Twelve spin-polarized electrons in a two-dimensional parabolic dot

N = 12 spin-polarized electrons have H = Σ½(pᵢ² + rᵢ²) + ΣV(rᵢⱼ) on ℝ², in oscillator units, with V = 0.25/r for each of 66 pair distances r. The ratio of the oscillator length to the effective Bohr radius is thus 0.25. E is the ground-state energy.

Bounds are rounded outwards (lower ones down, upper ones up), and the constants in the tangent bound in the safe direction. Gaps come from the printed numbers.

Filling shells gives 1 × 1 + 2 × 2 + 3 × 3 + 4 × 4 + 2 × 5 = 40 for V = 0, of which 39 is internal. Keeping fractions x of the internal kinetic energy and y of the trap leaves 39√(xy).

Tangent: convexity in r² gives 1/r ≥ 3/(2 × 2.75) − r²/(2 × 2.75³). Over 66 pairs that uses 12 × 0.25/2.75³ ≤ 0.14426 of the trap, so E ≥ 1 + 39√0.85574 + 24.75/2.75, at least 46.07.

Pairs: give them 0.01 of the kinetic energy and 0.16 of the trap, as 0.02p²/12 + 0.16r²/24 + 0.25/r each. Its levels are certified to be at least 0.1471 in odd states. So E ≥ 1 + 39√(0.99 × 0.84) + 66 × 0.1471 ≥ 46.27. Giving them everything, as Hall and Post do, yields 32.62.

Onsager: centre a countercharge 12 on the centre of mass, ρ = 0, with surface density ∝ √(3.7² − ρ²). In the plane its potential is at least 9π(1 − ρ²/27.38)/3.7, and its self-energy is 43.2π/3.7. Spreading each electron on a sphere of radius 3.7/√36 costs at most √36/3.7. As field energy is positive, ΣV + 0.13955 × ½Σρᵢ² ≥ 0.25 × (55.020 − 19.459) up to rounding, so E ≥ 1 + 39√0.86045 + 8.890, at least 46.06.

From above, average the C(5, 2) determinants of least quanta at internal frequency Ω. By relative quanta q, with 1/r in units of √(πΩ/2):
q | pairs | ⟨1/r⟩ | product
1 | 951/32 | 1/2 | 14.859
3 | 753/32 | 3/8 | 8.824
5 | 345/32 | 5/16 | 3.369
7 | 63/32 | 35/128 | 0.538
The sum is 27.590, so the energy is 1 + 19.5(Ω + 1/Ω) + 8.645√Ω, and Ω = 0.9 gives E ≤ 48.42.

Relative to the shift 48.42 − 40, the gaps are 28% for the tangent, 26% for pairs and 28% for Onsager, so 46.27 ≤ E ≤ 48.42.

For other N:
N | free | tangent point | tangent bound | radius | Onsager | Ω | upper
6 | 14 | 2.35 | 15.61 | 3.35 | 15.27 | 0.92 | 16.14
11 | 35 | 2.7 | 40.17 | 3.65 | 40.04 | 0.9 | 42.13
13 | 45 | 2.8 | 52.05 | 3.75 | 52.19 | 0.9 | 54.83
24 | 112 | 3.25 | 133.68 | 4.15 | 137.20 | 0.87 | 143.24